A lower bound worked in full for HNCHCl with C–N at 1.8 Å, (4e, 4o)

The model geometry is planar Cs, with these bond lengths in Å: C–N 1.25; C–Cl 1.76; N–H1 1.02; C–H2 1.09. Angles: Cl–C–N 127°, H2–C–N 122°, H1–N–C 114°. Dihedral: Cl–C–N–H1 0°. From there C–N is set to 1.8 Å, the pieces moving rigidly. H is the Coulomb Hamiltonian of 4 electrons in the 4 natural orbitals of a ¹A′ CASSCF/cc-pVDZ solution, with 14 inner orbitals (12 a′, 2 a″) kept full.

Orbitals (Cs labels; main atomic weights):
1 (a′): σ(C–N); N 2p 51%, C 2p 32%
2 (a″): π(C–N); N 2p 55%, C 2p 42%
3 (a″): π*(C–N); C 2p 52%, N 2p 44%
4 (a′): σ*(C–N); N 2p 44%, C 2p 27%

With E_pq = Σ_σ a†_pσ a_qσ, and leaving out the constant energy of the nuclei and inner orbitals, H = Σ h_pq E_pq + ½ Σ (pq|rs)(E_pq E_rs − δ_qr E_ps). The integrals below, rounded to whole millihartrees (mEh), define this finite model, whose lower bounds say nothing about the continuum. Those not related to them by permutation symmetry are zero.
h₁₁ = −1975, h₂₂ = −1658, h₃₃ = −1539, h₄₄ = −1597, h₁₄ = 75, h₂₃ = 142
(11|11) = 557, (22|22) = 442, (33|33) = 468, (44|44) = 597, (11|22) = 448, (11|33) = 449, (11|44) = 562, (22|33) = 447, (22|44) = 467, (33|44) = 478
(12|12) = 31, (13|13) = 20, (14|14) = 180, (23|23) = 181, (24|24) = 26, (34|34) = 34
(11|14) = −14, (11|23) = −34, (12|13) = 6, (12|24) = 3, (12|34) = 30, (13|24) = 21, (13|34) = 8, (14|22) = −33, (14|23) = 146, (14|33) = −9, (14|44) = −28, (22|23) = −54, (23|33) = −23, (23|44) = −42, (24|34) = 4

Enclose its lowest singlet energy E by a trial state and a certificate short enough to check.

Energy bounds are rounded outwards (lower ones down, upper ones up), and floors on eigenvalues and the certificate's constant are rounded down. Gaps come from the printed energies.

The determinant Φ with occupations |2200⟩ has E₀ = 2h₁₁ + 2h₂₂ + (11|11) + (22|22) + 4(11|22) − 2(12|12) = −4537. These orthogonal functions have its spin:
E₃₂²Φ/2, with coupling to Φ (23|23) = 181, lies −2h₂₂ + 2h₃₃ − (22|22) + (33|33) − 4(11|22) + 4(11|33) + 2(12|12) − 2(13|13) = 290 above it
E₄₁²Φ/2, with coupling to Φ (14|14) = 180, lies −2h₁₁ + 2h₄₄ − (11|11) + (44|44) − 4(11|22) + 4(22|44) + 2(12|12) − 2(24|24) = 882 above it
E₃₂E₄₁Φ, with squared norm 4 and coupling to Φ −2(13|24) + 4(14|23) = 542
E₃₁²E₄₂²Φ/4, with coupling to Φ 0
On Φ and these, H − E₀ has the lower triangle [0; 181, 290; 180, 0, 882; 542, 524, 524, 3698; 0, 180, 181, 542, 1174]. The coefficients 1, −0.38, −0.16, −0.08, 0.1 give E ≤ −4537 − 164.888/1.2056 ≤ −4673.76. Full CI, which is numerically exact, gives E ≤ −4683.262, so the correlation energy E₀ − E is 146.262 mEh.

On 4 electrons, H is a sum over pairs of K = (h + h′)/3 + v, where h and h′ act on the pair's two electrons and v is their repulsion. A singlet has on average 3 singlet and 3 triplet pairs. Each costs at least K's lowest eigenvalue for its spin (the D condition). The normalized pair 11 has 2×(−1975)/3 + 557 = −759.7, and 12 has (−1975 − 1658)/3 + 448 ± 31. Here are K's blocks, as rounded lower triangles, each with a floor on its eigenvalues that was proved by exact elimination.
Singlet 11, 14, 22, 23, 33, 44: [−759.7; 15.6, −448.7; 31.0, 4.2, −663.3; 8.5, 51.0, −9.4, −437.7; 20.0, 11.3, 181.0, 34.4, −558.0; 180.0, −4.2, 26.0, 5.7, 34.0, −467.7] ≥ −849.4
Singlet 12, 13, 24, 34: [−732.0; 19.3, −702.3; −5.0, 176.0, −592.0; 167.0, 24.0, 9.3, −533.3] ≥ −839.6
Triplet 12, 13, 24, 34: [−794.0; 7.3, −742.3; 11.0, −116.0, −644.0; −125.0, −8.0, 1.3, −601.3] ≥ −857.5
Triplet 14, 23: [−808.7; 9.0, −799.7] ≥ −814.3
So E ≥ −3×849.4 − 3×857.5 = −5120.7, a gap of 299% of the correlation energy.

Holes give the Q condition. The full shell has the Fock elements F₁₁ = −1975 + 557 + 2×448 − 31 + 2×449 − 20 + 2×562 − 180 = 1269, F₂₂ = −1658 + 442 + 2×448 − 31 + 2×447 − 181 + 2×467 − 26 = 1270, F₃₃ = −1539 + 468 + 2×449 − 20 + 2×447 − 181 + 2×478 − 34 = 1442, F₄₄ = −1597 + 597 + 2×562 − 180 + 2×467 − 26 + 2×478 − 34 = 1774, F₁₄ = −62 and F₂₃ = −97, and the energy tr(h + F) = −1014. Its 4 holes have −F for h and the same repulsion, and form 3 singlet and 3 triplet pairs.
Singlet 11, 14, 22, 23, 33, 44: [−289.0; 9.4, −272.3; 31.0, 4.2, −404.7; 8.5, 51.0, −30.6, −276.0; 20.0, 11.3, 181.0, 13.2, −493.3; 180.0, −10.4, 26.0, 5.7, 34.0, −585.7] ≥ −675.6
Singlet 12, 13, 24, 34: [−367.3; 4.3, −434.7; −9.3, 176.0, −521.7; 167.0, 19.7, −5.7, −560.0] ≥ −668.1
Triplet 12, 13, 24, 34: [−429.3; −7.7, −474.7; 15.3, −116.0, −573.7; −125.0, −3.7, −13.7, −628.0] ≥ −690.2
Triplet 14, 23: [−632.3; 9.0, −638.0] ≥ −644.7
So E ≥ −1014 − 3×675.6 − 3×690.2 = −5111.4, a gap of 293%.

Subtracting squares first does better. Let γ_pq = ⟨E_pq⟩ and Γ_pq,rs = Σ_στ ⟨a†_pσ a†_qτ a_sτ a_rσ⟩ = Γ_qp,sr = Γ_rs,pq in a real state, so that ⟨H⟩ = Σ h_pq γ_pq + ½ Σ (pr|qs) Γ_pq,rs. ‖B‖² is ⟨B†B⟩ summed over any spin components, P†_pq = a†_p↑a†_q↓ + a†_q↑a†_p↓ (one term if p = q), and σ_pq = a†_p σ a_q with Pauli's matrices.
s₁ = ‖E₁₄ + 0.63E₂₃ + 0.44E₃₂ + 0.28E₄₁‖² = 0.0784γ₁₁ + 0.1936γ₂₂ + 0.3969γ₃₃ + γ₄₄ + 1.0784Γ₁₄,₄₁ + 0.5905Γ₂₃,₃₂ + 0.56Γ₁₁,₄₄ + 1.2328Γ₁₂,₄₃ + 1.5064Γ₁₃,₄₂ + 0.5544Γ₂₂,₃₃
s₂ = ‖E₁₂ + 0.52E₄₃‖² = γ₂₂ + 0.2704γ₃₃ + Γ₁₂,₂₁ + 0.2704Γ₃₄,₄₃ + 1.04Γ₁₃,₂₄
s₃ = ‖P†₁₁ + 0.24P†₂₂ + 0.22P†₄₄ + 0.1P†₃₃‖² = 1.116 − γ₁₁ − 0.0576γ₂₂ − 0.01γ₃₃ − 0.0484γ₄₄ + 0.5Γ₁₁,₁₁ + 0.0288Γ₂₂,₂₂ + 0.005Γ₃₃,₃₃ + 0.0242Γ₄₄,₄₄ + 0.24Γ₁₁,₂₂ + 0.1Γ₁₁,₃₃ + 0.22Γ₁₁,₄₄ + 0.024Γ₂₂,₃₃ + 0.0528Γ₂₂,₄₄ + 0.022Γ₃₃,₄₄
s₄ = ‖σ₁₁ + 0.63σ₂₂ + 0.22σ₂₃ − 0.15σ₁₄‖² = 3γ₁₁ + 1.1907γ₂₂ + 0.1452γ₃₃ + 0.0675γ₄₄ − 0.9γ₁₄ + 0.8316γ₂₃ − 3Γ₁₁,₁₁ − 1.26Γ₁₂,₁₂ − 2.52Γ₁₂,₂₁ − 0.045Γ₁₄,₁₄ − 0.0225Γ₁₄,₄₁ − 1.1907Γ₂₂,₂₂ − 0.0968Γ₂₃,₂₃ − 0.0484Γ₂₃,₃₂ + 0.9Γ₁₁,₁₄ − 0.44Γ₁₂,₁₃ + 0.378Γ₁₂,₂₄ − 0.88Γ₁₂,₃₁ + 0.189Γ₁₂,₄₂ + 0.132Γ₁₃,₂₄ + 0.066Γ₁₃,₄₂ − 0.8316Γ₂₂,₂₃
s₅ = ‖P†₂₂ + 0.37P†₃₃ − 0.27P†₁₁ − 0.02P†₄₄‖² = 1.2102 − 0.0729γ₁₁ − γ₂₂ − 0.1369γ₃₃ − 0.0004γ₄₄ + 0.03645Γ₁₁,₁₁ + 0.5Γ₂₂,₂₂ + 0.06845Γ₃₃,₃₃ + 0.0002Γ₄₄,₄₄ − 0.27Γ₁₁,₂₂ − 0.0999Γ₁₁,₃₃ + 0.0054Γ₁₁,₄₄ + 0.37Γ₂₂,₃₃ − 0.02Γ₂₂,₄₄ − 0.0074Γ₃₃,₄₄
s₆ = ‖P†₁₂ + 0.38P†₁₃ + 0.33P†₃₄ − 0.08P†₂₄‖² = 2.5194 − 1.1444γ₁₁ − 1.0064γ₂₂ − 0.2533γ₃₃ − 0.1153γ₄₄ − 0.0908γ₁₄ − 0.7072γ₂₃ + Γ₁₂,₁₂ + Γ₁₂,₂₁ + 0.1444Γ₁₃,₁₃ + 0.1444Γ₁₃,₃₁ + 0.0064Γ₂₄,₂₄ + 0.0064Γ₂₄,₄₂ + 0.1089Γ₃₄,₃₄ + 0.1089Γ₃₄,₄₃ + 0.76Γ₁₂,₁₃ − 0.16Γ₁₂,₂₄ + 0.76Γ₁₂,₃₁ + 0.66Γ₁₂,₃₄ − 0.16Γ₁₂,₄₂ + 0.66Γ₁₂,₄₃ − 0.0608Γ₁₃,₂₄ + 0.2508Γ₁₃,₃₄ − 0.0608Γ₁₃,₄₂ + 0.2508Γ₁₃,₄₃ − 0.0528Γ₂₄,₃₄ − 0.0528Γ₂₄,₄₃
s₇ = ‖P†₁₃ − 0.39P†₁₂ − 0.05P†₂₄ + 0.02P†₃₄‖² = 2.31 − 1.1521γ₁₁ − 0.1546γ₂₂ − 1.0004γ₃₃ − 0.0029γ₄₄ − 0.079γ₁₄ + 0.782γ₂₃ + 0.1521Γ₁₂,₁₂ + 0.1521Γ₁₂,₂₁ + Γ₁₃,₁₃ + Γ₁₃,₃₁ + 0.0025Γ₂₄,₂₄ + 0.0025Γ₂₄,₄₂ + 0.0004Γ₃₄,₃₄ + 0.0004Γ₃₄,₄₃ − 0.78Γ₁₂,₁₃ + 0.039Γ₁₂,₂₄ − 0.78Γ₁₂,₃₁ − 0.0156Γ₁₂,₃₄ + 0.039Γ₁₂,₄₂ − 0.0156Γ₁₂,₄₃ − 0.1Γ₁₃,₂₄ + 0.04Γ₁₃,₃₄ − 0.1Γ₁₃,₄₂ + 0.04Γ₁₃,₄₃ − 0.002Γ₂₄,₃₄ − 0.002Γ₂₄,₄₃

In ⟨H⟩ − 199s₁ − 47.2s₂ − 229.8s₃ − 32s₄ − 102.2s₅ − 50s₆ − s₇, these coefficients change:
constant: −1.116×229.8 − 1.2102×102.2 − 2.5194×50 − 2.31×1 ≥ −508.42
γ₁₁: −1975 − 0.0784×199 + 229.8 − 3×32 + 0.0729×102.2 + 1.1444×50 + 1.1521×1 ≈ −1790.98
γ₂₂: −1658 − 0.1936×199 − 47.2 + 0.0576×229.8 − 1.1907×32 + 102.2 + 1.0064×50 + 0.1546×1 ≈ −1615.92
γ₃₃: −1539 − 0.3969×199 − 0.2704×47.2 + 0.01×229.8 − 0.1452×32 + 0.1369×102.2 + 0.2533×50 + 1.0004×1 ≈ −1605.44
γ₄₄: −1597 − 199 + 0.0484×229.8 − 0.0675×32 + 0.0004×102.2 + 0.1153×50 + 0.0029×1 ≈ −1781.23
γ₁₄: 150 + 0.9×32 + 0.0908×50 + 0.079×1 ≈ 183.42
γ₂₃: 284 − 0.8316×32 + 0.7072×50 − 0.782×1 ≈ 291.97
Γ₁₁,₁₁: 278.5 − 0.5×229.8 + 3×32 − 0.03645×102.2 ≈ 255.87
Γ₁₂,₁₂: 448 + 1.26×32 − 50 − 0.1521×1 ≈ 438.17
Γ₁₂,₂₁: 31 − 47.2 + 2.52×32 − 50 − 0.1521×1 ≈ 14.29
Γ₁₃,₁₃: 449 − 0.1444×50 − 1 = 440.78
Γ₁₃,₃₁: 20 − 0.1444×50 − 1 = 11.78
Γ₁₄,₁₄: 562 + 0.045×32 = 563.44
Γ₁₄,₄₁: 180 − 1.0784×199 + 0.0225×32 ≈ −33.88
Γ₂₂,₂₂: 221 − 0.0288×229.8 + 1.1907×32 − 0.5×102.2 ≈ 201.38
Γ₂₃,₂₃: 447 + 0.0968×32 ≈ 450.1
Γ₂₃,₃₂: 181 − 0.5905×199 + 0.0484×32 ≈ 65.04
Γ₂₄,₂₄: 467 − 0.0064×50 − 0.0025×1 ≈ 466.68
Γ₂₄,₄₂: 26 − 0.0064×50 − 0.0025×1 ≈ 25.68
Γ₃₃,₃₃: 234 − 0.005×229.8 − 0.06845×102.2 ≈ 225.86
Γ₃₄,₃₄: 478 − 0.1089×50 − 0.0004×1 ≈ 472.55
Γ₃₄,₄₃: 34 − 0.2704×47.2 − 0.1089×50 − 0.0004×1 ≈ 15.79
Γ₄₄,₄₄: 298.5 − 0.0242×229.8 − 0.0002×102.2 ≈ 292.92
Γ₁₁,₁₄: −28 − 0.9×32 = −56.8
Γ₁₁,₂₂: 31 − 0.24×229.8 + 0.27×102.2 ≈ 3.44
Γ₁₁,₃₃: 20 − 0.1×229.8 + 0.0999×102.2 ≈ 7.23
Γ₁₁,₄₄: 180 − 0.56×199 − 0.22×229.8 − 0.0054×102.2 ≈ 17.45
Γ₁₂,₁₃: −68 + 0.44×32 − 0.76×50 + 0.78×1 = −91.14
Γ₁₂,₂₄: 6 − 0.378×32 + 0.16×50 − 0.039×1 ≈ 1.87
Γ₁₂,₃₁: 12 + 0.88×32 − 0.76×50 + 0.78×1 = 2.94
Γ₁₂,₃₄: 42 − 0.66×50 + 0.0156×1 ≈ 9.02
Γ₁₂,₄₂: −66 − 0.189×32 + 0.16×50 − 0.039×1 ≈ −64.09
Γ₁₂,₄₃: 292 − 1.2328×199 − 0.66×50 + 0.0156×1 ≈ 13.69
Γ₁₃,₂₄: 60 − 1.04×47.2 − 0.132×32 + 0.0608×50 + 0.1×1 ≈ 9.83
Γ₁₃,₃₄: 16 − 0.2508×50 − 0.04×1 = 3.42
Γ₁₃,₄₂: 292 − 1.5064×199 − 0.066×32 + 0.0608×50 + 0.1×1 ≈ −6.75
Γ₁₃,₄₃: −18 − 0.2508×50 − 0.04×1 = −30.58
Γ₂₂,₂₃: −108 + 0.8316×32 ≈ −81.39
Γ₂₂,₃₃: 181 − 0.5544×199 − 0.024×229.8 − 0.37×102.2 ≈ 27.35
Γ₂₂,₄₄: 26 − 0.0528×229.8 + 0.02×102.2 ≈ 15.91
Γ₂₄,₃₄: −84 + 0.0528×50 + 0.002×1 ≈ −81.36
Γ₂₄,₄₃: 8 + 0.0528×50 + 0.002×1 ≈ 10.64
Γ₃₃,₄₄: 34 − 0.022×229.8 + 0.0074×102.2 ≈ 29.7
Sharing each, unrounded, among its equal moments gives new integrals, and a new K.
Singlet 11, 14, 22, 23, 33, 44: [−682.24; 3.07, −661.18; 3.44, 4.24, −674.51; 8.49, 51.00, 11.27, −558.65; 7.23, 11.31, 27.35, 36.29, −618.58; 17.45, 3.63, 15.91, 5.66, 29.70, −601.65] ≥ −686.38
Singlet 12, 13, 24, 34: [−683.18; 4.56, −679.58; −0.54, 1.54, −640.03; 11.35, 16.99, 13.30, −640.54] ≥ −686.35
Triplet 12, 13, 24, 34: [−711.75; 1.62, −703.14; 2.41, 8.29, −691.38; −2.34, −13.57, 2.66, −672.13] ≥ −712.36
Triplet 14, 23: [−593.41; 9.00, −688.73] ≥ −689.58
So E ≥ −508.42 − 3×686.38 − 3×712.36 = −4704.64, a gap of 15%, and with the short trial state −4704.64 ≤ E ≤ −4673.76.

What each square buys, with the weights optimized afresh each time:
square | E ≥ with those up to it | E ≥ with all but it
s₁ | −4847.2 | −5080
s₂ | −4796.9 | −4764.5
s₃ | −4789.2 | −4792.4
s₄ | −4752.9 | −4782.9
s₅ | −4728.6 | −4752.4
s₆ | −4704.3 | −4728.6
s₇ | −4704.3 | −4704.3

A semidefinite program over all squares of aa, a†a† and a†a (DQG) certifies −4690.22 (a gap of 4.8%, in 0.03 s). Adding T1 and T2′, the sums of two squares of cubic operators whose three-electron terms cancel, gives −4684.119 (a gap of 0.59%, in 0.08 s).